Size consistency of a 2-RDM bound: two empty orbitals and two lone pairs of the molecule N=C=C=C=N with its C2–C3 and C3–C4 bonds stretched to 2.05 Å, far from a copy

A. The molecule C₃H₂N₂ (SMILES N=C=C=C=N, with its heavy atoms numbered from the left), with its C2–C3 and C3–C4 bonds stretched from 1.27 to 2.05 Å. We keep 4 electrons in 4 localized RHF/6-31G orbitals, and freeze the other 30. Filled in the mean field: 1 = s(C3), 2 = p(C3). Empty: 3 = pz(C3), 4 = p′(C3).

B is a copy of A, with orbitals 5, 6, 7 and 8.

H = Σ h_pq E_pq + ½ Σ (pq|rs)(E_pq E_rs − δ_qr E_ps), where E_pq = a_p†a_q + b_p†b_q, and a and b annihilate up and down electrons. Our bounds are for this finite model, defined by these rounded integrals, with h_pq = h_qp, (pq|rs) = (qp|rs) = (rs|pq) and all others zero. All energies are in millihartree.
h11 = −2169, h22 = −1730, h33 = −1847, h44 = −1667, h55 = −2169, h66 = −1730, h77 = −1847, h88 = −1667, h13 = 1, h24 = 3, h57 = 1, h68 = 3
(11|11) = 592, (11|22) = 525, (11|33) = 581, (11|44) = 570, (22|22) = 503, (22|33) = 498, (22|44) = 494, (33|33) = 615, (33|44) = 545, (44|44) = 606, (55|55) = 592, (55|66) = 525, (55|77) = 581, (55|88) = 570, (66|66) = 503, (66|77) = 498, (66|88) = 494, (77|77) = 615, (77|88) = 545, (88|88) = 606
(12|12) = 106, (13|13) = 123, (14|14) = 104, (23|23) = 27, (24|24) = 24, (34|34) = 30, (56|56) = 106, (57|57) = 123, (58|58) = 104, (67|67) = 27, (68|68) = 24, (78|78) = 30
(11|13) = −3, (11|24) = −1, (22|13) = 2, (22|24) = −1, (33|13) = 7, (33|24) = −1, (44|13) = 1, (44|24) = −1, (55|57) = −3, (55|68) = −1, (66|57) = 2, (66|68) = −1, (77|57) = 7, (77|68) = −1, (88|57) = 1, (88|68) = −1
(12|14) = −1, (12|23) = 2, (14|34) = 2, (56|58) = −1, (56|67) = 2, (58|78) = 2

A and B are so far apart that they don't interact, but we treat them as one system, so N = 8. Does the error of a lower bound add over the two, and how cheaply can we bound the energy E of the lowest singlet to within 0.3, using no density matrix that covers a whole molecule? The variational 2-RDM (two-electron reduced density matrix) lower bound, or bootstrap, is a semidefinite program. Its unknowns are the one- and two-body moments (expectation values), and it minimizes ⟨H⟩ under conditions that the true state meets. The moments that it finds, the minimizer, need not be those of any state. They can be taken real, and averaged over spin rotations, the changes of orbitals' signs that leave H unchanged and a common phase of A's orbitals. We start with the sum rules ⟨N⟩ = 8, ⟨E_pq N⟩ = 8⟨E_pq⟩ and ⟨S²⟩ = 0, and with ⟨O†O⟩ ≥ 0 for every O that removes two electrons (the P condition), adds two (Q) or moves one (G). At each step we try further conditions, going on to larger ones, up to a limit, if none gains much. We shortlist them by their results, and from that list keep the cheapest that meets the target, or else the cheapest that gains at least two thirds as much as the best.

For orbital 1, say, n1 = E11, S1 is its spin, and z1, s1 and d1 project on zero, single and double occupation. A configuration lists the number of electrons in each orbital. The upper bound comes from a trial state, here the lowest singlet eigenvector, at −9758.528. Its main configurations, with their weights rounded down, are 21102110 98.0%, 01122110 0.92%, 21100112 0.92%, 11202110 0.04%, 21101120 0.04%. Numbers are computed in floating point unless they are called proved. Proved bounds are rounded outwards. Unproved energies and gains can be off by 1 in their last digit, as we round them so that they add up. Working uses the printed numbers, an expectation value given without working uses the unrounded moments, and a 0 may be a small number rounded.

The best way to share the electrons is A with 4 electrons and spin 1, at −4879.264, and B with 4 electrons and spin 1, at −4879.264. On each alone, P, Q and G leave gaps of 2.549 and 2.549, which add up to 5.098. H has no terms that link A and B, so equally good minimizers can differ in the moments that do, and a difference or violation there may cost no energy.

Step 1. P, Q and G give −9765.532, which leaves a gap of 7.004. We show a few of the moments, rounded, in units of 10⁻⁴. We mostly pick ones that differ a lot from the trial state's, or that a test below depends on.
moment | meaning | trial state | minimizer
d4 | p′(C3) of A doubly occupied | 94 | 167
z1 | s(C3) of A empty | 94 | 167
S1·S3 | spin correlation of s(C3) of A and pz(C3) of A | 0 | 84
S2·S4 | spin correlation of p(C3) of A and p′(C3) of A | 0 | 84
S5·S7 | spin correlation of s(C3) of B and pz(C3) of B | 0 | 84
E41² | a pair from s(C3) of A to p′(C3) of A | −1925 | −2558
E85² | a pair from s(C3) of B to p′(C3) of B | −1925 | −2558
Against the trial state, the minimizer changes the terms of H that move no electrons by +6.18. Among the others, it saves most on moving a pair from s(C3) of A to p′(C3) of A (−6.58), then a pair from s(C3) of B to p′(C3) of B (−6.58).

From the trial state to the minimizer, A's mean number of electrons goes 4.0000 → 4.0000, its variance 0.0000 → 0.0000 and its squared spin 2.0000 → 2.0675. A's energy changes by −3.502, and B's by −3.502.

At each step we separately build a bound on each molecule's own energy, and may reserve a numbered test for one of them, even if other kinds of test promise more. To find the other numbered tests, we scan thousands of simple inequalities at the minimizer, and pick a few that it breaks, favouring short ones with a large estimated gain.

(1) Let T = S1 + S4 + S7, the spin of s(C3) of A, p′(C3) of A and pz(C3) of B, and X = s7 − s1 − s4. If just 7 is singly occupied, X = 1 and a spin is left over, so T² ≥ ¾. Otherwise X ≤ 0. So T² ≥ ¾X.
⟨T² − ¾X⟩ = ⟨(3/2) s1 + (3/2) s4 + 2 S1·S4 + 2 S1·S7 + 2 S4·S7⟩ = (3/2)(7) + (3/2)(3) + 2(1) + 2(−86) + 2(−84) = −323, which is impossible. The trial state gives 2.2.

(2) W = S1·S8 − 2 S1·S3 vanishes unless s(C3) of A has an unpaired electron. If only orbital 8 has one too, W ≥ −¾, and if only 3 has, W ≥ −½. If both have, W is −¼ in the quartet and ¼ ± ½√7 in the doublets. So, rounding down, W ≥ −(9/8) s1.
⟨(9/8) s1 + S1·S8 − 2 S1·S3⟩ = (9/8)(7) + (−1) − 2(84) ≈ −161, which is impossible. The trial state gives 4.7.

(3) Let F be the part of H on molecule A.
Diagonalizing it for each number of electrons and spin that can occur there, and rounding down to eighths, shows that F is at least: (0, 0) 0, (1, ½) −2169.125, (2, 0) −3788.5, (2, 1) −3558, (3, ½) −4578.75, (3, 3/2) −4398.125, (4, 0) −4846.125, (4, 1) −4879.375, (4, 2) −4614, (5, ½) −4664.5, (5, 3/2) −4515.25, (6, 0) −3889.125, (6, 1) −3806.25, (7, ½) −2485.125, (8, 0) −486.
With X = n1 + n2 + n3 + n4 − 4 and T = S1 + S2 + S3 + S4, it follows that F ≥ L = −5014.5 − 39 X + 287 X² + 66 T². This is a subsystem constraint.
As plain numbers, the minimizer has ⟨F⟩ = −4882.77, ⟨X⟩ = 0, ⟨X²⟩ = 0 and ⟨T²⟩ = 2.0675, so ⟨F − L⟩ = −4882.77 + 5014.5 + 39(0) − 287(0) − 66(2.0675) = −4.725, which is impossible. The trial state gives 3.24. Mixing in 4.725/7.965 ≈ 59% of the trial state would repair it, so alone it can close at most that much of the gap.

Erdahl's T1 condition is ⟨O†O + OO†⟩ ≥ 0 for any sum O of products of three annihilators. The three-body terms cancel. T2 is like T1, but for products of a creator followed by two annihilators. Braces limit O to some orbitals. Three sets in braces give the orbitals for each of O's three factors. Doublet or quartet limits O to that spin. We can ask that a few orbitals have a positive reduced density matrix, with only the electron numbers and spins that the other orbitals can complete. Its higher moments are new unknowns, shared with any other condition on those orbitals.
A condition's cost is its number of Lagrange multipliers: one for an equation or inequality, and r(r + 1)/2 for each spin block with r rows, which makes 6304 for P, Q and G. Its least eigenvalue is that of its matrix at the current minimizer, in the moments' units, with a row for each distinct product of operators. Its gain is the rise in the bound when we add it and solve again. A density matrix has a row for each allowed state. Higher moments are chosen to make the least eigenvalue as large as possible, even where kept conditions share them.
We usually include T1 or T2 on one whole molecule, drawn at random. To search for good orbitals for another condition, we estimate the gains of many choices, solve with up to three of the most promising, and list the best. Other candidates may just take the orbitals of a numbered test. In all we solve with 12 conditions, and list 9.
condition | cost | least eigenvalue | gain
(2) alone | 1 | – | 1.908
(1) alone | 1 | – | 0.139
(3) alone | 1 | – | 1.444
density matrix of {1,3,8} | 105 | −10 | 2.075
density matrix of {1,2,3} | 105 | −10 | 3.520
T1 on {1,7}{2,5}{4,8} | 172 | −111 | 3.987
T1 on {5,6,7,8} | 220 | −111 | 4.346
density matrices of {1,2,3}, {1,3,4} and {5,7,8} | 315 | −10 | 5.627
quartet T2 on {1,6,7}†{1,5,6,7}{4,5,6,7} | 465 | −55 | 3.849
We keep T1 on {1,7}{2,5}{4,8}, and the gap falls to 3.017.

Step 2.
moment | meaning | trial state | minimizer
S1·S3 | spin correlation of s(C3) of A and pz(C3) of A | 0 | 62
S2·S6 | spin correlation of p(C3) of A and p(C3) of B | −5000 | −4526
S3·S6 | spin correlation of pz(C3) of A and p(C3) of B | −4998 | −5522
S5·S6 | spin correlation of s(C3) of B and p(C3) of B | 1 | 62
E41² | a pair from s(C3) of A to p′(C3) of A | −1925 | −2210

A's mean number of electrons goes 4.0000 → 3.9998, its variance 0.0000 → 0.0000 and its squared spin 2.0000 → 2.0245. A's energy changes by −1.645, and B's by −1.372.

(4) The spin of p(C3) of B can couple to s(C3) of B only while that holds one electron, and S5·S6 is −¾ in a singlet and ¼ in a triplet. So S5·S6 ≤ ¼ s5.
⟨¼ s5 − S5·S6⟩ = ¼(5) − 62 ≈ −61, which is impossible. The trial state gives 0.

(5) W = S1·S2 − 2 S1·S3 vanishes unless s(C3) of A has an unpaired electron. If only orbital 2 has one too, W ≥ −¾, and if only 3 has, W ≥ −½. If both have, W is −¼ in the quartet and ¼ ± ½√7 in the doublets. So, rounding down, W ≥ −(9/8) s1.
⟨(9/8) s1 + S1·S2 − 2 S1·S3⟩ = (9/8)(5) + 2 − 2(62) ≈ −116, which is impossible. The trial state gives 5.8.

The Brillouin conditions are ⟨[H, E_pq]⟩ = 0, which holds in any eigenstate.
We solve with 13 conditions, and list 9.
condition | cost | least eigenvalue | gain
(5) alone | 1 | – | 1.273
Brillouin conditions | 28 | – | 0.001
(4) for every choice of orbitals | 56 | – | 2.938
density matrix of {1,2,3} | 105 | −7.8 | 1.490
T1 on {1,5}{3,8}{4,6} | 172 | −83 | 2.970
density matrices of {1,2,3}, {1,3,4} and {5,7,8} | 315 | −7.8 | 2.009
quartet T1 on {1,3,4,5,6,7,8} | 630 | −32 | 0.926
T1 on {1,3,4,6,7} | 875 | −83 | 1.920
T2 on {5,6,7,8} | 2380 | −100 | 1.676
We keep (4) for every choice of orbitals, and the gap falls to 0.079.

In place of our additions, the density matrices of {1,2,3,4} and {5,6,7,8} would treat each molecule exactly, cost 1890 and leave 0.000. Since H conserves A's number of electrons, we could also fix it with further sum rules, and take the least of the bounds for all possible numbers. For those nearest the trial state's, P, Q and G alone then give −9248.698 for 3, −9765.531 for 4 and −9248.698 for 5.

T2′ extends T2 by letting each of its two squares add its own single annihilators, on any of the same orbitals, to O.
Our two additions cost 228, and meet the target. Leaving out each addition in turn would lose 0.036 and 2.938. So T1 on {1,7}{2,5}{4,8}, the costliest that the target can spare, could now be dropped, which would save 172 and leave a gap of 0.115. For comparison, P, Q and G would leave 0.003 with all of T1 at a cost of 15792, or 0.000 with all of T2′ at a cost of 164856.

For the conditions that we kept, the Lagrange multipliers write H as a constant plus terms with nonnegative expectation values (a sum-of-squares certificate, too long to print). Rounding them and the trial state, checking in exact arithmetic and rounding the result outwards proves −9758.607 ≤ E ≤ −9758.527.
Evaluating the certificate in the trial state shows where the remaining gap is, rounded so as to add up: 0.005 in P, 0.022 in Q, 0.025 in G, 0.001 in T1 on {1,7}{2,5}{4,8} and 0.026 in (4) for every choice of orbitals.